Bounds from concavity in the t–J model on a two-dimensional net with 12-rings and four sites per cell at n = 3/4

Spin-½ electrons move on an infinite two-dimensional lattice with sites A, B, C and D in each cell, and the operators c are projected so that no site is doubly occupied. Each cell's bonds, with the far end's cell offset in brackets, are of four types:
  α: A–C
  β: B–D
  γ: C–D, B–C(1,1)
  δ: A–A(0,1)
Coordination numbers are 3 for A and C, and 2 for B and D.

  H = Σ_bonds [−t T_ij + J(S_i·S_j − (1/4) n_i n_j)],

with T_ij = Σ_σ (c†_iσ c_jσ + h.c.), n_i = n_i↑ + n_i↓ and S_i the spin at i. Here t = 1 and J = 0.4. There are n = 3/4 electrons per site, or 3 per cell, and e is the ground-state energy per site. What do energy bounds at other values of J prove about w = ⟨∂H/∂J⟩ per site, in any ground state at J = 0.4?

Bounds on e and w are rounded outwards (lower ones down, upper ones up). Gaps come from the printed numbers.

Here w = 0.25⟨S_i·S_j on α bonds⟩ − 0.0625⟨n_i n_j on α bonds⟩ + 0.25⟨S_i·S_j on β bonds⟩ − 0.0625⟨n_i n_j on β bonds⟩ + 0.5⟨S_i·S_j on γ bonds⟩ − 0.125⟨n_i n_j on γ bonds⟩ + 0.25⟨S_i·S_j on δ bonds⟩ − 0.0625⟨n_i n_j on δ bonds⟩, averaged over equivalent terms. The ground state at J = 0.4 is a trial state at any other J, so e(J) ≤ e(0.4) + (J − 0.4)w. A lower bound at a larger J therefore limits w from below, and one at a smaller J from above.

Lower bounds come from Anderson's argument. In a symmetry-averaged state equivalent terms have equal means, so one cell of H − μ Σ n_i has the same mean as any cluster operator h with the same total coefficient for each type of term. That mean is at least the lowest level of h over all particle numbers. The equivalent sites are B ~ D. The coefficients are optimized on the sites A00 B00 C00 D00 A01, and then on B00 C00 D00 A10 A11 B11 C11 D11 A12 C22, there with T_ij and S_i·S_j allowed on further pairs, in 4 s a point. Sites are named by position, so B10 is site B of cell (1,0). Upper bounds are from mean-field states or strips in matrix-product states of bond dimension up to 64. The gap between the two is given relative to the energy that the upper bound gains over uncorrelated sites, filled at random.

At J = 0.4, with sites numbered from 1 as listed, the coefficients on five sites, at μ = 1.06, round to
  h = −T_13 − T_24 − 2 T_34 − T_15 + 0.4 S_1·S_3 + 0.4 S_2·S_4 + 0.8 S_3·S_4 + 0.4 S_1·S_5 − 0.1 n_1 n_3 − 0.1 n_2 n_4 − 0.2 n_3 n_4 − 0.1 n_1 n_5 − 0.79 n_1 − 0.27 n_5 − 0.34 n_2 − 1.78 n_4 − 1.06 n_3.
With 0, 1, 2, … electrons the lowest levels are about 0.00, −3.78, −5.64, −6.365, −6.362, −5.72. The proved minimum gives e ≥ [−6.3653 + 1.06 × 3]/4 ≥ −0.797. A separate certificate, not shown, has less rounded coefficients, and its own minimum over all particle numbers gives −0.796.

At J = 0.8, the coefficients on five sites, at μ = 0.35, round to
  h = −T_13 − T_24 − 2 T_34 − T_15 + 0.8 S_1·S_3 + 0.8 S_2·S_4 + 1.6 S_3·S_4 + 0.8 S_1·S_5 − 0.2 n_1 n_3 − 0.2 n_2 n_4 − 0.4 n_3 n_4 − 0.2 n_1 n_5 − 0.39 n_1 + 0.04 n_5 − 0.06 n_2 − 0.64 n_4 − 0.35 n_3.
The levels are about 0.00, −2.90, −4.49, −5.048, −5.046, −4.37. The proved minimum gives e ≥ [−5.0480 + 0.35 × 3]/4 ≥ −1.000.

The table's other lower bounds, including all those on 10 sites, come from separate certificates that are not shown. Unless stated otherwise, what follows uses the better lower bound in each row.
J | lower bound, 5 sites | lower bound, 10 sites | upper bound | uncorrelated sites | gap
0 | −0.603 | −0.560 | – | – | –
0.1 | −0.650 | −0.598 | – | – | –
0.2 | −0.698 | −0.638 | −0.559 | −0.035 | 15%
0.3 | −0.747 | −0.678 | – | – | –
0.4 | −0.796 | −0.720 | −0.631 | −0.070 | 16%
0.6 | −0.897 | −0.804 | – | – | –
0.8 | −1.000 | −0.890 | −0.781 | −0.141 | 17%
1.2 | −1.211 | −1.065 | – | – | –
1.6 | −1.429 | −1.245 | – | – | –

The chords from J = 0.4 are:
  to 0: w ≤ (−0.631 + 0.560)/0.4 ≤ −0.177
  to 0.1: w ≤ (−0.631 + 0.598)/0.3 ≤ −0.110
  to 0.2: w ≤ (−0.631 + 0.638)/0.2 ≤ 0.035
  to 0.3: w ≤ (−0.631 + 0.678)/0.1 ≤ 0.470
  to 0.6: w ≥ (−0.804 + 0.631)/0.2 ≥ −0.865
  to 0.8: w ≥ (−0.890 + 0.631)/0.4 ≥ −0.648
  to 1.2: w ≥ (−1.065 + 0.631)/0.8 ≥ −0.543
  to 1.6: w ≥ (−1.245 + 0.631)/1.2 ≥ −0.512
So −0.512 ≤ w ≤ −0.177, from J = 1.6 and 0. The trial state has −0.365 (uncertified). With five sites the range is −0.665 to −0.070. The short chord to 0.6 is not the best, and over so small a step the gap 0.089 amounts to 0.45 in w.

At J = 0.2 the best chords go to 1.6 and 0: w ≥ (−1.245 + 0.559)/1.4 ≥ −0.490 and w ≤ (−0.559 + 0.560)/0.2 ≤ 0.005, against −0.349 in the trial state.
At J = 0.8 the best chords go to 1.6 and 0: w ≥ (−1.245 + 0.781)/0.8 ≥ −0.580 and w ≤ (−0.781 + 0.560)/0.8 ≤ −0.276, against −0.385 in the trial state.
These two ranges overlap, so they do not prove that w changes at all. Concavity also fills in the table: e(0.5) is at least the average of −0.720 and −0.804, so at least −0.762, and at most −0.631 + 0.1 × (−0.177) ≤ −0.648.